Spectral gap of a quantum graph with eleven vertices and 18 wires

The wires are AB, AC, BC, BH, CE, DH, EG, FI, GH, GJ, HI, JK of length 1; AD, CF, DI, DJ, EH, FG of length 2. The Hamiltonian is −d²/dx², with ψ continuous and outgoing slopes that add up to zero at each vertex, so λ₁ = 0. Bound the gap λ₂. Does an extra wire raise it or lower it?

Bounds are rounded outwards (lower ones down, upper ones up). Percentages and ratios come from the printed bounds.

Cutting JK disconnects the graph, so rearrangement compares it only with an interval of the same length 24 (Nicaise): λ₂ ≥ π²/576 ≥ 0.0171.

From above, take ψ linear on each wire, with A = −5, B = −4, C = −4, D = 2, E = −1, F = −2, G = 3, H = 0, I = −1, J = 9, K = 12.

wire | ℓ | ∫ψ′² | ∫ψ | ∫ψ²
AB | 1 | 1 | −9/2 | 61/3
AC | 1 | 1 | −9/2 | 61/3
AD | 2 | 49/2 | −3 | 38/3
BC | 1 | 0 | −4 | 16
BH | 1 | 16 | −2 | 16/3
CE | 1 | 9 | −5/2 | 7
CF | 2 | 2 | −6 | 56/3
DH | 1 | 4 | 1 | 4/3
DI | 2 | 9/2 | 1 | 2
DJ | 2 | 49/2 | 11 | 206/3
EG | 1 | 16 | 1 | 7/3
EH | 2 | 1/2 | −1 | 2/3
FG | 2 | 25/2 | 1 | 14/3
FI | 1 | 1 | −3/2 | 7/3
GH | 1 | 9 | 3/2 | 3
GJ | 1 | 36 | 6 | 39
HI | 1 | 1 | −1/2 | 1/3
JK | 1 | 9 | 21/2 | 111
all | 24 | 343/2 | 7/2 | 1007/3

With its mean removed, λ₂ ≤ (343/2)/(1007/3 − (7/2)²/24) = 5488/10725 ≤ 0.5118.

On all such functions, ∫ψ′² − 0.48∫ψ² has the diagonal (1.86, 2.52, 2.7, 1.38, 1.86, 1.2, 2.7, 3.54, 1.86, 1.86, 0.84) and the off-diagonals −1.08 for ℓ = 1 and −0.66 for ℓ = 2. Of its pivots 1.86, 1.89, 0.533, 0.072, −30.5, 1.94, 2.74, 6.11, 1.51, 1.48, 0.050, one is negative, so these functions' gap exceeds 0.48. The rest of a general ψ vanishes at the vertices, adds its energy without a cross term, and costs at least π²/4. By Cauchy–Schwarz, 1/λ₂ ≤ 1/0.48 + 4/π², so λ₂ ≥ 0.4018. Dividing the wires into equal elements, the same two arguments give:

length | nodes | lower | upper | width/upper | time
1 | 17 | 0.461 | 0.485 | 4.9% | 2 ms
1/2 | 41 | 0.4651 | 0.4708 | 1.2% | 3 ms
1/4 | 89 | 0.4659 | 0.4674 | 0.32% | 6 ms
1/8 | 185 | 0.46612 | 0.46647 | 0.075% | 30 ms

On a wire of length ℓ, a solution of energy k² is fixed by its end values, which allows an exact count. The number of levels below k² is Σ⌊kℓ/π⌋ plus the number of negative Gaussian pivots of the vertex matrix with diagonal Σ cot kℓ and off-diagonals −1/sin kℓ.

Here every kℓ is below π, so only the pivots count.

k | pivots, A to K | count
0.68277 | 2.67, 2.75, 0.632, −0.821, 9.11, 2.43, 3.58, 8.01, 2.06, 2.04, 4.8×10⁻⁵ | 1
0.68278 | 2.67, 2.75, 0.631, −0.821, 9.11, 2.43, 3.58, 8.01, 2.06, 2.04, −8.4×10⁻⁶ | 2

The count alone gives 0.466174 ≤ λ₂ ≤ 0.466189, and its lower bound is 27 times the first one.

An extra wire adds both a connection and some length. The same count is repeated for four of the 55 pairs of vertices, starting where the trial ψ differs most.

added | ℓ | trial ψ at its vertices | new λ₂ ≥ | new λ₂ ≤ | change of midpoint
AK | 1 | −5, 12 | 0.59307 | 0.59308 | +27%
AK | 3 | −5, 12 | 0.39796 | 0.39797 | −15%
AK | 8 | −5, 12 | 0.13005 | 0.13006 | −72%
GK | 1 | 3, 12 | 0.49083 | 0.49084 | +5.3%
GK | 3 | 3, 12 | 0.32361 | 0.32362 | −31%
GK | 8 | 3, 12 | 0.11973 | 0.11974 | −74%
BH | 1 | −4, 0 | 0.47804 | 0.47805 | +2.5%
BH | 3 | −4, 0 | 0.44123 | 0.44124 | −5.4%
BH | 8 | −4, 0 | 0.16390 | 0.16391 | −65%
BF | 1 | −4, −2 | 0.45605 | 0.45606 | −2.2%
BF | 3 | −4, −2 | 0.41317 | 0.41319 | −11%
BF | 8 | −4, −2 | 0.15898 | 0.15899 | −66%

Among these, the largest rise is 27%, for AK of length 1, and the largest fall is 74%, for GK of length 8.